Raising a lower bound with T1 and T2 operators, a few at a time: 7 electrons in 6 orbitals of the radical B[O]

The radical BH₂O (SMILES B[O]). It lies in the yz plane. Bond lengths in Å: B–O 1.24; B–H3 1.20. We keep 7 electrons in 6 atom-centred combinations of ROHF/cc-pVDZ orbitals of the doublet, and freeze the other 8. They are 1 = sp(O), 2 = sp(B→H3), 3 = s(H3), 4 = px(B), 5 = px(O), 6 = py(O).

Let a_p and b_p remove an up and a down electron from orbital p, and E_pq = a_p†a_q + b_p†b_q. Then H = Σ h_pq E_pq + ½ Σ (pq|rs) (E_pq E_rs − δ_qr E_ps) is defined by these rounded integrals, with h_pq = h_qp and (pq|rs) = (qp|rs) = (rs|pq). Any others are set to zero. That can drop small repulsion integrals. With that and the rounding, this H is only a model of the active space. Energies are in millihartree.
h11 = −4140, h22 = −2372, h33 = −2001, h44 = −2300, h55 = −3915, h66 = −3829, h12 = 12, h13 = −1, h16 = 6, h23 = −352, h26 = 102, h36 = 20, h45 = −99
(11|11) = 894, (11|22) = 298, (11|33) = 213, (11|44) = 306, (11|55) = 742, (11|66) = 720, (22|22) = 648, (22|33) = 462, (22|44) = 500, (22|55) = 333, (22|66) = 338, (33|33) = 820, (33|44) = 341, (33|55) = 233, (33|66) = 237, (44|44) = 501, (44|55) = 348, (44|66) = 340, (55|55) = 825, (55|66) = 719, (66|66) = 776
(12|12) = 3, (14|14) = 4, (15|15) = 87, (16|16) = 84, (23|23) = 13, (24|24) = 60, (26|26) = 4, (34|34) = 4, (45|45) = 7, (56|56) = 40
(11|12) = 9, (11|13) = 2, (11|16) = 2, (11|23) = −10, (11|26) = 18, (11|36) = −17, (11|45) = −21, (22|12) = −6, (22|13) = −4, (22|16) = −3, (22|23) = 9, (22|26) = 4, (22|45) = −4, (33|12) = −5, (33|13) = −6, (33|16) = −6, (33|23) = 15, (33|26) = 5, (33|36) = −6, (33|45) = −6, (44|13) = −4, (44|23) = −8, (44|45) = 2, (55|12) = 6, (55|23) = −11, (55|26) = 11, (55|36) = −14, (55|45) = −13, (66|12) = 6, (66|16) = 2, (66|23) = −12, (66|26) = 12, (66|36) = −16, (66|45) = −12
(12|16) = 8, (12|23) = −2, (13|16) = −4, (14|15) = −10, (14|24) = −7, (15|24) = 4, (16|23) = −2, (24|25) = −4, (24|56) = −3, (26|45) = −3

E₀ is the lowest energy of this finite-basis H for 7 electrons with total spin 1/2. ⟨H⟩ is linear in the moments γ_pq = ⟨E_pq⟩ and Γ(pq|rs) = ⟨E_pq E_rs⟩ − δ_qr γ_ps, the spin-free one- and two-electron reduced density matrices (RDMs). As H is real, we can take the state to be real, with γ_pq = γ_qp and Γ(pq|rs) = Γ(rs|pq) = Γ(qp|sr). Minimizing ⟨H⟩ over all values of the moments that meet a chosen set of necessary conditions is a semidefinite program, and gives a lower bound (the variational 2-RDM method, or bootstrap).

Our operators are the excitations E_pq, the triplet excitations M_pq = √6 b_p†a_q, the singlet pairs S_pq = b_q a_p + b_p a_q, the triplet pairs T_pq = √6 a_q a_p, the hole pairs S† and T†, and c_p = √2 a_p and c†. The square roots only clear fractions. Averaging a state over all directions of its spin leaves γ and Γ unchanged, so we always do so, for trial states too. Then γ and Γ determine the averages of our operators' products, through ⟨a_p†a_q⟩ = γ_pq/2, ⟨a_p†b_r†b_s a_q⟩ = [2Γ(pq|rs) + Γ(ps|rq)]/6 and ⟨a_p†a_r†a_s a_q⟩ = [Γ(pq|rs) − Γ(ps|rq)]/6, and the same with a and b exchanged.

The N-representability conditions that we impose are:
- Sum rules, two for the number of electrons and one for the total spin: Σ γ_pp = 7, Σ_r Γ(pq|rr) = 6γ_pq and Σ Γ(pq|qp) = −12.
- The square O†O has ⟨O†O⟩ ≥ 0 for every real combination O of the operators in a chosen basis, so that their moment matrix ⟨A†B⟩ is positive semidefinite. It has a block for each type of operator, and the constant 1 counts as type E. Complete blocks give the P (S, T), Q (S†, T†) and G (E, M) conditions.

For a cubic operator O, the three-body terms cancel in the anticommutator {O†, O} = O†O + OO†, which we take as its square. So ⟨{O†, O}⟩ ≥ 0 is one more condition on the same moments (Erdahl). Cubic operators in the basis get blocks of their own, with entries ⟨{A†, B}⟩. The blocks Ec and Ma hold the products E_pq c_r (spin 1/2) and M_pq a_r (spin 3/2), and if complete they give the T2 condition. Sc and Ta hold S_pq c_r (spin 1/2) and T_pq a_r (spin 3/2), and give T1. Not all are independent, as S_pq c_r + S_qr c_p + S_rp c_q = 0.

This H is small enough to diagonalize, so we do that first. To make a trial state, we take the main kets of the exact lowest state, and optimize and round their amplitudes. This trial state, which we don't normalize, gives an upper bound. In its kets, pq creates the singlet pair a_p†b_q† + a_q†b_p†, pp creates a_p†b_p†, and a lone p creates a_p†.
ψ = 200|11 23 55 6⟩ + 183|11 22 55 6⟩ + 177|11 33 55 6⟩ + 98|11 23 45 6⟩ + 87|11 22 45 6⟩ + 86|11 33 45 6⟩ + 66|11 55 66 3⟩ + 56|11 45 66 3⟩ + 51|11 22 55 3⟩ + 49|11 55 66 2⟩ + 42|11 45 66 2⟩ − 39|11 33 55 2⟩ − 30|11 26 55 3⟩ + 24|11 44 66 3⟩ + 21|11 23 44 6⟩ + 19|11 22 44 6⟩ + 19|11 33 44 6⟩ − 17|11 26 45 3⟩ + 17|11 44 66 2⟩ + 16|11 22 45 3⟩ − 12|11 33 45 2⟩ − 10|11 44 55 6⟩ + 9|11 23 56 4⟩ + 8|11 33 56 4⟩ + 7|11 22 56 4⟩ + 6|13 22 55 6⟩ + 5|11 24 35 6⟩ − 5|12 33 55 6⟩ − 4|11 26 44 3⟩ − 4|22 55 66 3⟩ − 3|11 34 66 5⟩ − 3|11 44 55 3⟩ + 3|13 55 66 2⟩ − 3|33 55 66 1⟩ + 3|33 55 66 2⟩ + 2|11 22 44 3⟩ − 2|11 22 66 3⟩ − 2|11 33 44 2⟩ − 2|12 33 45 6⟩ − 2|12 45 66 3⟩ + 2|13 22 45 6⟩ − 2|13 44 55 6⟩ − 2|22 44 55 6⟩ − 2|23 44 55 6⟩ − 2|33 44 55 6⟩ − 2|44 55 66 2⟩ − 2|44 55 66 3⟩ − |22 45 66 3⟩ + |33 45 66 2⟩
Its energy is U ≈ −14700.957, and its correlation energy, counted from the determinant of its most occupied natural orbitals, is 31. The orbitals hold 2.00, 0.98, 0.97, 0.34, 1.66 and 1.05 electrons. By the gap we mean U minus the lower bound, and by a gain or loss a rise or fall of the lower bound. We also use E₀ to judge our progress and decide when to stop.

We start with every linear and quadratic operator in the basis. The bound is then −14709.38.

At each step we look for single operators or small groups that would rule out the current minimizer, and shortlist them, mainly by cheap estimates that use ψ. We try each candidate by solving again, and keep the one that raises the bound most per operator. Those that we show or work through are picked afterwards: the winner, and a sample that favours large gains and violations. Choices are made before rounding, and ties or very near ties are broken arbitrarily. Gains, losses and computed bounds follow from the rounded gaps, so a very small gain or loss shows as zero. Moments, matrix entries, weights and other diagnostics are each rounded from unrounded values, so they can disagree in the last digits, or show as zero when small. Numbers are computed in floating point unless they are called proved. Proved bounds are rounded outwards, and the windows between them come from the printed numbers, as do percentages. By the minimizer we mean the optimal moments, taken near their analytic centre if they aren't unique.

The dual solution is a certificate: it writes ⟨H⟩ as the bound plus nonnegative terms, such as weighted squares. A term's slack is its value in ψ, so the slacks add up to the gap and show where the bound, or ψ, falls short. In a tight certificate, an operator's square can therefore have a large weight only if the operator nearly annihilates ψ. A certificate's split into squares isn't unique, so squares that we quote in different places can come from different splits.

Step 1. The gap is 8.42. We try 27 candidates, and show 5.
Terms with most slack, taking at most one from each block: the square of E22 + 0.9 E33 + 0.72 E44 − 1.68 + … with weight 193 has 2.8.
The off-diagonal moments that lower the minimizer's energy most, relative to ψ, are γ26 = −0.312 (−0.297 in ψ; coefficient 204 in ⟨H⟩, counting every term with this moment), Γ(24|24) = −0.037 (−0.016 in ψ; coefficient 60 in ⟨H⟩), Γ(24|42) = −0.186 (−0.168 in ψ; coefficient 60 in ⟨H⟩) and Γ(11|26) = −0.623 (−0.594 in ψ; coefficient 36 in ⟨H⟩).
Gains from some candidates: E34c5, E35c4 and E42c4 → 0.09; S22c4, S22c5 and S44c5 → 0.03; T12a3, T23a6 and T34a5 → 0.28; T12a6, T23a6 and T34a5 → 0.28; T23a6 → 0.11.
A larger group can help where its members can't. So when progress is slow, we may also add many of a block's operators at once, and repeatedly drop those that the certificate needs least. Of the groups along the way that are small enough for one step (never over 14) and keep over 15% of the gain that the pruning starts with, we take the one that gains most per operator. Blocks that are hardly violated or lack fewer than four operators are left out. A dash means that the operators added gain too little to be worth pruning, or that pruning left no such group. In blocks Ec, Ma and Sc the pruning starts from only 64 of the missing operators.
block | lowest eigenvalue if complete | missing operators | gain from all | group left by pruning | its gain | per operator
Ec | −0.040 | 216 | 6.12 | E22c4, E22c5, E26c4, E33c4, E33c5, E34c5, E35c4, E36c4, E42c3, E54c4, E55c4, E63c4, E66c4, E66c5 | 1.05 | 0.075
Ma | −0.032 | 90 | 2.91 | – | – | –
Sc | −0.043 | 90 | 4.17 | S22c4, S22c5, S24c3, S24c6, S26c4, S26c5, S33c4, S33c5, S34c2, S35c2, S36c5, S46c3, S55c4, S66c4 | 1.98 | 0.14
Ta | −0.014 | 20 | 1.12 | T12a3, T12a6, T23a4, T23a5, T23a6, T24a5, T24a6, T25a6, T34a5, T34a6, T35a6, T45a6 | 1.03 | 0.086
We keep S22c4, S22c5, S24c3, S24c6, S26c4, S26c5, S33c4, S33c5, S34c2, S35c2, S36c5, S46c3, S55c4 and S66c4.

Step 2. The gap is 6.44. We try 47 candidates, and show 6.
Slack in each block or other part of the certificate, leaving out any that rounds to zero: E 2.8, M 0.7, S 0.5, S† 0.9, T 0.6, Sc 0.9.
Gains from some candidates: E34c5 and E35c4 → 0.02; S15c3 → 0.05; S23c5 → 0.15; S25c3 → 0.15; S36c4 and S66c5 → 0.26; T23a6 → 0.05.
We again add many operators at once and prune them. In blocks Ec, Ma and Sc the pruning starts from only 64 of the missing operators.
block | lowest eigenvalue if complete | missing operators | gain from all | group left by pruning | its gain | per operator
Ec | −0.026 | 216 | 4.14 | – | – | –
Ma | −0.014 | 90 | 1.37 | M13a6, M22a3, M22a6, M23a6, M32a3, M32a6, M33a6, M62a6, M63a6 | 0.30 | 0.033
Sc | −0.021 | 76 | 2.19 | S22c3, S22c6, S25c3, S33c2, S36c2, S44c3, S44c5 | 0.52 | 0.074
Ta | −0.0064 | 20 | 0.26 | – | – | –
We keep S23c5, which takes three electrons from sp(B→H3), s(H3) and px(O).

Step 3. The gap is 6.29. We try 44 candidates, and show 10.
(a) The minimizer has Γ(26|62) = −0.329 (−0.357 in ψ; coefficient 4 in ⟨H⟩) and γ66 = 1.061 (1.051 in ψ). For A = T23a6,
⟨{A†, A}⟩ = 6 − 3γ22 − 3γ33 − 3γ66 + Γ(22|33) + Γ(22|66) − Γ(23|32) − Γ(26|62) + Γ(33|66) − Γ(36|63) = −0.0029
So O = A has ⟨{O†, O}⟩ = −0.0029, against 0.0035 in ψ.
Adding T23a6 gains 0.03.
(b) The minimizer has γ44 = 0.356 (0.337 in ψ). For A = S44c5, B = S26c5, C = S66c5 and D = S36c4,
⟨{A†, A}⟩ = 8 − 8γ44 − 4γ55 + 4Γ(44|44) + 4Γ(44|55) = 0.0009
⟨{A†, B}⟩ = 4Γ(24|64) = 0.0419, ⟨{B†, B}⟩ = 4 − 2γ22 − 2γ55 − 2γ66 + Γ(22|55) + 2Γ(22|66) + 2Γ(26|62) + Γ(55|66) = 1.259
⟨{A†, C}⟩ = 4Γ(46|46) = −0.0117, ⟨{B†, C}⟩ = −4γ26 + 2Γ(26|55) + 4Γ(26|66) = −0.572, ⟨{C†, C}⟩ = 8 − 4γ55 − 8γ66 + 4Γ(55|66) + 4Γ(66|66) = 0.390
⟨{A†, D}⟩ = −2Γ(34|65) − 2Γ(35|64) = 0.0122, ⟨{B†, D}⟩ = Γ(23|54) = 0.681, ⟨{C†, D}⟩ = 2Γ(36|45) = −0.123, ⟨{D†, D}⟩ = 4 − 2γ33 − 2γ44 − 2γ66 + Γ(33|44) + 2Γ(33|66) + 2Γ(36|63) + Γ(44|66) = 0.730
So O = A − 0.3B − 0.3C + 0.2D has ⟨{O†, O}⟩ = −0.0047, against 0.0088 in ψ.
Adding S36c4, S44c5 and S66c5 gains 0.35, and separately they gain 0.05, 0.14 and 0.14.
Gains from other candidates: E34c5, E35c4 and E65c4 → 0.00; S13c5 → 0.04; S14c3 → 0.06; S24c1 → 0.03; S34c6, S44c5 and S66c5 → 0.35; S35c1 → 0.03; S36c4 → 0.05; S44c5 → 0.14.
We keep S44c5, which takes three electrons from px(B) and px(O).

In tables, O combines the new operators, and perhaps some already in the basis, so that its square has a negative average at the minimizer.

Step 4. The gap is 6.15. We try 38 candidates, and show 8.
Terms with most slack: the square of E22 + 0.95 E33 + 0.78 E44 − 1.61 + … with weight 149 has 2.1; the square of T23 + 0.19 T45 − 0.12 T36 − 0.11 T26 + … with weight 72 has 0.6; the square of S24c3 + 0.6 S55c4 − 0.44 S33c4 − 0.3 S24c6 + … with weight 25 has 0.44.
Off the diagonal, the energy is lowered most by γ26 = −0.312 (−0.297 in ψ; coefficient 204 in ⟨H⟩), Γ(11|26) = −0.624 (−0.594 in ψ; coefficient 36 in ⟨H⟩), Γ(16|61) = −1.059 (−1.050 in ψ; coefficient 84 in ⟨H⟩) and Γ(26|55) = −0.500 (−0.477 in ψ; coefficient 22 in ⟨H⟩).
The minimizer has γ44 = 0.355 (0.337 in ψ). For A = S44c5, B = S22c5, C = S11c5 and D = S22c4,
⟨{A†, A}⟩ = 8 − 8γ44 − 4γ55 + 4Γ(44|44) + 4Γ(44|55) = 0.00551
⟨{A†, B}⟩ = 4Γ(24|24) = −0.0863, ⟨{B†, B}⟩ = 8 − 8γ22 − 4γ55 + 4Γ(22|22) + 4Γ(22|55) = 1.78
⟨{A†, C}⟩ = 4Γ(14|14) = −0.108, ⟨{B†, C}⟩ = 4Γ(12|12) = −0.03, ⟨{C†, C}⟩ = 8 − 8γ11 − 4γ55 + 4Γ(11|11) + 4Γ(11|55) = 6.57
⟨{A†, D}⟩ = −4Γ(24|25) = −0.029, ⟨{B†, D}⟩ = −4γ45 + 4Γ(22|45) = −0.16, ⟨{C†, D}⟩ = 0, ⟨{D†, D}⟩ = 8 − 8γ22 − 4γ44 + 4Γ(22|22) + 4Γ(22|44) = 1.62
So O = A + 0.05B + 0.02C + 0.02D has ⟨{O†, O}⟩ = −0.0013, against 0.0022 in ψ.
Adding S11c5 gains 0.05.
Other candidates:
add | O | ⟨{O†, O}⟩ | in ψ | gain
E34c5, E35c4, E42c5 | E35c4 − 0.9 E34c5 − 0.04 E42c5 | −0.00078 | 0.011 | 0.00
S11c4 | S44c5 + 0.05 S22c5 + 0.04 S11c4 + 0.02 S22c4 | −0.0019 | 0.0017 | 0.06
S34c6, S66c5 | S44c5 − 0.5 S26c5 − 0.46 S66c5 − 0.3 S66c4 − 0.2 S34c6 − 0.2 S46c3 | −0.0037 | 0.010 | 0.21
S35c1 | S44c5 + 0.05 S22c5 + 0.02 S22c4 + 0.02 S35c1 − 0.01 S26c5 | −0.00017 | 0.0025 | 0.04
S36c4, S66c5 | S44c5 − 0.5 S26c5 − 0.45 S66c5 − 0.3 S66c4 + 0.2 S36c4 | −0.0037 | 0.010 | 0.21
S66c5 | S44c5 − 0.3 S66c5 − 0.23 S26c5 − 0.23 S66c4 − 0.1 S36c5 | −0.0017 | 0.0055 | 0.14
T23a6 | T23a6 | −0.0045 | 0.0035 | 0.05
We keep S66c5, which takes three electrons from px(O) and py(O).

Step 5. The gap is 6.01. We try 38 candidates, and show 5.
Gains from some candidates: S12c5 → 0.04; S15c2 → 0.06; S34c6 → 0.07; S36c4 → 0.07; T23a6 → 0.05.
We again add many operators at once and prune them. In blocks Ec, Ma and Sc the pruning starts from only 64 of the missing operators.
block | lowest eigenvalue if complete | missing operators | gain from all | group left by pruning | its gain | per operator
Ec | −0.023 | 216 | 3.73 | E11c5, E22c4, E22c5, E33c4, E33c5, E36c4, E44c4, E54c4, E54c5, E55c4, E63c4, E63c5, E66c4 | 0.43 | 0.033
Ma | −0.012 | 90 | 1.04 | M13a6, M22a3, M22a6, M23a6, M31a3, M32a3, M32a6, M33a6, M53a4, M62a6, M63a6 | 0.37 | 0.034
Sc | −0.020 | 73 | 1.76 | S22c1, S22c3, S22c6, S24c5, S25c4, S26c3, S33c2, S33c6, S36c2, S44c2, S44c3, S44c6, S46c5, S56c4 | 0.82 | 0.059
Ta | −0.0059 | 20 | 0.17 | – | – | –
We keep S34c6, which takes three electrons from s(H3), px(B) and py(O).

Step 6. The gap is 5.94. We try 36 candidates, and show 7.
The minimizer has Γ(33|55) = 1.602 (1.625 in ψ) and γ44 = 0.354 (0.337 in ψ). For A = S35c4 and B = S34c5,
⟨{A†, A}⟩ = 4 − 2γ33 − 2γ44 − 2γ55 + Γ(33|44) + 2Γ(33|55) + 2Γ(35|53) + Γ(44|55) = 0.2965
⟨{A†, B}⟩ = −2 + γ33 + γ44 + γ55 − Γ(33|44) − Γ(33|55) − Γ(34|43) − Γ(35|53) + Γ(45|54) = 0.3315, ⟨{B†, B}⟩ = 4 − 2γ33 − 2γ44 − 2γ55 + 2Γ(33|44) + Γ(33|55) + 2Γ(34|43) + Γ(44|55) = 0.3674
So O = A − 0.9B has ⟨{O†, O}⟩ = −0.0026, against 0.0078 in ψ.
Adding S34c5 and S35c4 gains 0.00.
Other candidates:
add | O | ⟨{O†, O}⟩ | in ψ | gain
E34c5, E35c4 | E35c4 − 0.9 E34c5 | −0.0020 | 0.012 | 0.00
E34c5, E35c4, E43c5 | E35c4 − 0.9 E34c5 − 0.03 E43c5 | −0.0036 | 0.011 | 0.00
E34c5, E35c4, E65c4 | E35c4 − 0.9 E34c5 + 0.1 E65c4 | −0.0024 | 0.012 | 0.00
S12c4 | S44c5 − 0.1 S12c4 + 0.03 S22c5 + 0.03 S23c5 | −0.0019 | 0.0041 | 0.07
S12c5 | S44c5 − 0.04 S12c5 + 0.03 S22c5 + 0.03 S23c5 | −0.0015 | 0.0038 | 0.05
T23a6 | T23a6 | −0.0048 | 0.0035 | 0.09
We keep T23a6, which takes three electrons from sp(B→H3), s(H3) and py(O).

With 19 operators added, the bound is −14706.81 and the gap is 5.85. We stop here, after trying two more steps and undoing them, because they gain little per operator. The first one's best candidate, S12c4, would gain only 0.08. Adding many operators at once and pruning them gives no better small group.

Gains from completing one block: Ec → 3.60; Ma → 0.99; Sc → 1.70; Ta → 0.13.
Completing every cubic block would leave a gap of 2.057.

To see which of the first 5 choices still matter, we take each out of the final basis in turn:
operators | gain when added | loss if removed now
S22c4, S22c5, S24c3, S24c6, S26c4, S26c5, S33c4, S33c5, S34c2, S35c2, S36c5, S46c3, S55c4, S66c4 | 1.98 | 2.41
S23c5 | 0.15 | 0.07
S44c5 | 0.14 | 0.13
S66c5 | 0.14 | 0.19
S34c6 | 0.07 | 0.11

Call an orbital full if it holds over 1.5 electrons in ψ, empty if under 0.5, and otherwise half-full. This is what the bound loses when a whole class of operators is taken out of the basis, leaving aside the constant and any linear operators:
block | takes electrons from | puts them into | operators | loss
Sc | empty, half-full, half-full | – | 9 | 2.31
Sc | full, half-full, half-full | – | 7 | 1.75
Sc | empty, empty, full | – | 1 | 0.13
Sc | empty, full, full | – | 1 | 0.26
Ta | half-full, half-full, half-full | – | 1 | 0.09

A cheaper search takes the candidate with the highest score per operator at each step, without trying the others. Let −v be the lowest eigenvalue that the candidate's block would have at the minimizer, and s the average in ψ of that eigenvector's square. To offset the factors √6, we divide the violations in blocks Ma and Ta by 1.5 before comparing them. From the same start, each score picks up to 14 operators, and stops sooner if it finds no candidate that fits. These are its picks, and the gap after each:
By the violation v: S26c5, S44c5, S66c4 and S66c5 → 8.32; S55c4 → 8.22; S23c5 → 8.11; S22c4, S23c4 and S26c4 → 7.73; S33c4 → 7.54; S22c5 and S33c5 → 7.14; S36c4 → 6.96; T23a6 → 6.79.
By the relative violation v/(v + s): T23a6 → 8.31; T34a5 → 8.20; T45a6 → 8.13; M64a5 → 8.12; T24a5 → 8.08; T12a3 → 8.02; T13a6 → 8.01; M34a5 → 8.00; M42a5 → 7.95; M24a5 → 7.93; T23a4, T23a5 and T34a6 → 7.73; T35a6 → 7.66.
By their product v²/(v + s): T23a6 → 8.31; S22c4, S23c4, S26c4 and S44c5 → 8.18; S22c5 and S55c4 → 7.85; S33c4 and S33c5 → 7.37; S23c5 → 7.24; S34c5 and S35c4 → 7.10; S11c4 → 7.07; S12c4 → 7.01.
The search above, which also added many operators at once and pruned them, left 6.44 after 14 operators.

The sum-of-squares certificate for the conditions that we chose, rounded to rational numbers and verified in exact arithmetic, proves E₀ ≥ −14706.81. These are some of its main squares:
weight | operator | slack
143 | E22 + 0.91 E33 + 0.79 E44 − 1.6 + … | 1.9
141 | S33 − 0.67 S23 − 0.22 S22 − 0.13 S36 + … | 0.2
27 | S35c2 − 0.63 S26c5 − 0.56 S46c3 + 0.49 S22c4 + … | 0.2
19 | S24c3 + 0.66 S55c4 − 0.46 S33c4 − 0.41 S44c5 + … | 0.4
8.6 | S44c5 − 0.38 S26c5 − 0.37 S34c6 − 0.36 S46c3 + … | 0.04
8.2 | S26c4 + 0.83 S22c5 + 0.75 S33c4 − 0.68 S33c5 + … | 0.2
To see why S35c2 and S22c4 go together, note that (S35c2)†|11 23 45 6⟩ = −0.5 (S22c4)†|11 33 55 6⟩ and (S35c2)†|11 26 45 3⟩ = 0.5 (S22c4)†|11 33 55 6⟩. In ψ, |11 23 45 6⟩, |11 26 45 3⟩ and |11 33 55 6⟩ have amplitudes 98, −17 and 177, so they cancel in the adjoint of S35c2 + 0.32 S22c4. Its square averages to 0.36 in ψ, against 0.59 for S35c2 alone.
Note that (S24c3)†|11 23 55 6⟩ = 0.5 (S33c4)†|11 22 55 6⟩. These kets have amplitudes 200 and 183 in ψ, so they cancel in the adjoint of S24c3 − 0.55 S33c4. Its square averages to 0.38 in ψ, against 0.61 for S24c3 alone.
Note that S33c5|11 33 55 6⟩ = S22c5|11 22 55 6⟩. These kets have amplitudes 177 and 183 in ψ, so they cancel in S33c5 − 0.97 S22c5. Its square averages to 0.33 in ψ, against 1.6 for S33c5 alone.

With the trial state, we have proved −14706.81 ≤ E₀ ≤ −14700.95, a window of 5.86, or 19% of ψ's correlation energy. Our earlier diagonalization gave E₀ ≈ −14701.14, so the lower bound is off by 5.67 and the upper by 0.19.